Choosing moments to bound the energy of a C₁₀H₁₀ dication with one square in the Pariser–Parr–Pople model

The neutral parent is C₁₀H₁₀, with the SMILES C=CC=CC1=CC(=C)C1=C. Its 10 carbons, numbered in that order, have one π orbital each, and the 10 bonds are 1–2–…–8, 9–10, 5–9 and 7–9. The Hamiltonian is H = −t Σ hᵢⱼ + U Σ nᵢ↑nᵢ↓ + Σ Vᵢⱼ(nᵢ − 1)(nⱼ − 1), where hᵢⱼ = Σσ (c†ᵢσ cⱼσ + h.c.) hops along a bond. Here t = 2.4 eV and U = 11.13 eV. The geometry is idealized as flat, with bonds of 1.4 Å, regular rings, radial bonds from the rings and 120° angles in the chains; 1–2–3–4, 2–3–4–5 and 3–4–5–9 are trans. The last sum has each pair of atoms once. At r Å apart, Vᵢⱼ is the Mataga–Nishimoto form U/(1 + Ur/14.4) rounded to 0.01 eV, which at the shortest distances gives 5.35 eV at 1.40 Å, 4.40 eV at 1.98 Å and 3.87 eV at 2.425 Å.

E₀ is the lowest energy of this finite lattice model with eight π electrons. Which of 11 families of constraints raise a lower bound on it most?

Bounds are rounded outwards (lower ones down, upper ones up), and in the table of candidates, shares between 1.5% and 2% are rounded down. Unless stated otherwise, gaps and percentages come from the printed numbers.

The Hückel levels are ±5.674, ±3.961, ±2.400, ±1.815 and ±0.813 eV, so eight free electrons close a shell below a gap of 1.002 eV, at a total of −27.70 eV. With the interaction, the best determinant found, which breaks spin symmetry with |n↑ − n↓| up to 0.58, gives E₀ ≤ −16.0921 eV, and a Lanczos vector of spin 0 over 44,100 determinants gives E₀ ≤ −18.0498 eV. Their difference, 1.9577 eV, serves as the correlation energy.

A ground state makes the matrix ⟨A†B⟩ positive semidefinite for A, B in any list of operators, and has ⟨A†(Σnᵢ − 8)⟩ = 0, so the least ⟨H⟩ under these conditions is a lower bound. The first list has 1, cᵢσ, nᵢ, nᵢ↑nᵢ↓, cᵢ↑cᵢ↓, the spins Sᵢ and their adjoints. Averaging over spin rotations leaves 335 unknown moments, and the bound is −26.2538 eV. No state has the optimal moments found. They make atom 9 empty, single and double with probabilities p₀ = 0.041, p₁ = 0.959 and p₂ = 0.000, for which Cauchy–Schwarz limits √(⟨h₅₉⟩² + ⟨h₇₉⟩² + ⟨h₉,₁₀⟩²) to √(8p₁)(√p₀ + √p₂) = 0.56, yet they have √(0.780² + 0.588² + 1.716²) = 1.97.

At atom 5 the equations of motion are
  [c₅↑, H] = −2.4c₄↑ − 2.4c₆↑ − 2.4c₉↑ + 11.13n₅↓c₅↑ + φc₅↑,
  [n₅↓c₅↑, H] = 11.13n₅↓c₅↑ + φn₅↓c₅↑ − 2.4(n₅↓c₄↑ − S⁻₅c₄↓ + c†₄↓c₅↑c₅↓) − 2.4(n₅↓c₆↑ − S⁻₅c₆↓ + c†₆↓c₅↑c₅↓) − 2.4(n₅↓c₉↑ − S⁻₅c₉↓ + c†₉↓c₅↑c₅↓),
where φ = 5.35(n₄ − 1) + 5.35(n₆ − 1) + 5.35(n₉ − 1) + 4.4(n₇ − 1) + … is the potential of the other atoms.
They suggest some of these 11 candidates, each taken together with adjoints, spin-rotated images and i ↔ j:
- Hubbard operators: nᵢ↓cᵢ↑ on the 10 atoms
- hops: Σσ c†ᵢσ cⱼσ on the 10 bonds
- triplet pairs: cᵢ↑cⱼ↑ on the 10 bonds
- spin-dressed electrons: Sᶻᵢcⱼ↑ + S⁻ᵢcⱼ↓ on the 10 bonds
- charge-dressed electrons: nᵢcⱼ↑ on the 10 bonds
- spin twists: Sᵢ×Sⱼ on the 10 bonds
- spin-dressed Hubbard operators: Sᶻᵢ(nⱼ↓ − ½)cⱼ↑ + S⁻ᵢ(nⱼ↑ − ½)cⱼ↓ on the 10 bonds
- distant spin dressings: Sᶻᵢcₖ↑ + S⁻ᵢcₖ↓ on the 11 pairs i, k two bonds apart
- distant charge dressings: nᵢcₖ↑ on the 11 pairs i, k two bonds apart
- two-site density matrices: ρ ⪰ 0 on the 10 bonds
- three-site density matrices: ρ ⪰ 0 on the 13 connected triples

Each round tries every candidate left. The table gives the share of the remaining gap that it closes, and the best is kept. A row ends when its family is kept, and too large means over 3500 moments. We stop after six rounds. Figures for sets whose bounds aren't printed use unrounded values.

candidate | round 1 | round 2 | round 3 | round 4 | round 5 | round 6
Hubbard operators | 54% | 38%
hops | 26% | 24% | 25%
triplet pairs | 0% | 4% | 0.2% | 1% | <0.1% | 0%
spin-dressed electrons | 0% | 34% | 21% | 33%
charge-dressed electrons | 20% | 15% | 17% | 17% | 20%
spin twists | 0% | 0% | 0% | 0.2% | 0% | 0%
spin-dressed Hubbard operators | 0% | 11% | 8% | 9% | 11% | 8%
distant spin dressings | 0% | 6% | 11% | 16% | 13% | too large
distant charge dressings | 1.5% | 1% | 4% | 6% | 9% | 17%
two-site density matrices | 37% | 0% | 0% | 0% | 0% | 0%
three-site density matrices | 62%

round | added | moments | largest block | seconds for the kept set | E₀ ≥ | gap/correlation energy
1 | three-site density matrices | 1282 | 20 | 1.3 | −21.1879 | 160%
2 | Hubbard operators | 1354 | 20 | 1.4 | −20.0104 | 100%
3 | hops | 1526 | 40 | 2.3 | −19.5121 | 75%
4 | spin-dressed electrons | 1870 | 40 | 3.3 | −19.0294 | 50%
5 | charge-dressed electrons | 2464 | 60 | 5.8 | −18.8378 | 40%
6 | distant charge dressings | 3466 | 82 | 10 | −18.7000 | 33%

The spin-dressed electrons work together with the three-site density matrices: they raise the bound by under 0.001 eV in round 1, but by 1.053 eV in round 2. Once the three-site density matrices are in, the gain from two-site density matrices falls from 3.001 eV to under 0.001 eV. Leaving one family out of the final set multiplies its gap by 1.28 (three-site density matrices), 1.56 (Hubbard operators), 1.20 (hops), 1.54 (spin-dressed electrons), 1.36 (charge-dressed electrons) and 1.21 (distant charge dressings).

Here are some uncertified moments of the optima found, beside the trial state's.

moment | round 1 | round 2 | round 6 | trial state
⟨n₁⟩ | 0.595 | 0.620 | 0.604 | 0.584
⟨n₂⟩ | 0.823 | 0.821 | 0.833 | 0.856
⟨n₃⟩ | 0.772 | 0.774 | 0.771 | 0.737
⟨n₄⟩ | 0.867 | 0.861 | 0.850 | 0.854
⟨n₅⟩ | 0.914 | 0.875 | 0.870 | 0.865
⟨n₆⟩ | 0.825 | 0.781 | 0.775 | 0.744
⟨n₇⟩ | 0.862 | 0.863 | 0.874 | 0.881
⟨n₁↑n₁↓⟩ | 0.018 | 0.022 | 0.022 | 0.024
⟨n₂↑n₂↓⟩ | 0.111 | 0.118 | 0.121 | 0.131
⟨n₃↑n₃↓⟩ | 0.071 | 0.089 | 0.085 | 0.079
⟨n₄↑n₄↓⟩ | 0.081 | 0.087 | 0.090 | 0.101
⟨n₅↑n₅↓⟩ | 0.081 | 0.117 | 0.113 | 0.117
⟨n₆↑n₆↓⟩ | 0.028 | 0.045 | 0.051 | 0.063
⟨n₇↑n₇↓⟩ | 0.104 | 0.140 | 0.139 | 0.147
⟨h₁₂⟩ | 1.246 | 1.251 | 1.246 | 1.283
⟨h₂₃⟩ | 1.238 | 1.191 | 1.199 | 1.214
⟨h₃₄⟩ | 1.083 | 1.128 | 1.050 | 0.976
⟨h₄₅⟩ | 1.210 | 1.159 | 1.164 | 1.258
⟨h₅₆⟩ | 0.919 | 0.914 | 0.853 | 0.763
⟨h₅₉⟩ | 0.935 | 0.829 | 0.755 | 0.681
⟨h₆₇⟩ | 1.034 | 0.987 | 0.986 | 1.098
⟨S₁·S₂⟩ | −0.216 | −0.195 | −0.198 | −0.213
⟨S₂·S₃⟩ | −0.226 | −0.184 | −0.199 | −0.200
⟨S₃·S₄⟩ | −0.189 | −0.191 | −0.182 | −0.143
⟨S₄·S₅⟩ | −0.332 | −0.240 | −0.262 | −0.281
⟨S₅·S₆⟩ | −0.242 | −0.157 | −0.106 | −0.075
⟨S₅·S₉⟩ | −0.165 | −0.078 | −0.088 | −0.069

With the multipliers checked in interval arithmetic, the families kept give −18.7000 ≤ E₀ ≤ −18.0498 eV. For the plain Hubbard model on the same graph, in units of t, here is the bracket with the first list and Hubbard operators, and the share of it that one more family closes.

model | Hubbard, U = 1t | Hubbard, U = 2t | Hubbard, U = 4t
E₀ ≤ | −10.066 | −8.922 | −7.382
E₀ ≥ | −10.281 | −9.501 | −8.572
hops | 0% | 0% | 0%
triplet pairs | 0% | 0% | 0%
spin-dressed electrons | 63% | 62% | 60%
charge-dressed electrons | 38% | 33% | 31%
spin twists | 0% | 0% | 0%
spin-dressed Hubbard operators | 17% | 19% | 22%
distant spin dressings | 30% | 23% | 25%
distant charge dressings | 11% | 10% | 8%
two-site density matrices | 19% | 22% | 26%
three-site density matrices | 40% | 43% | 46%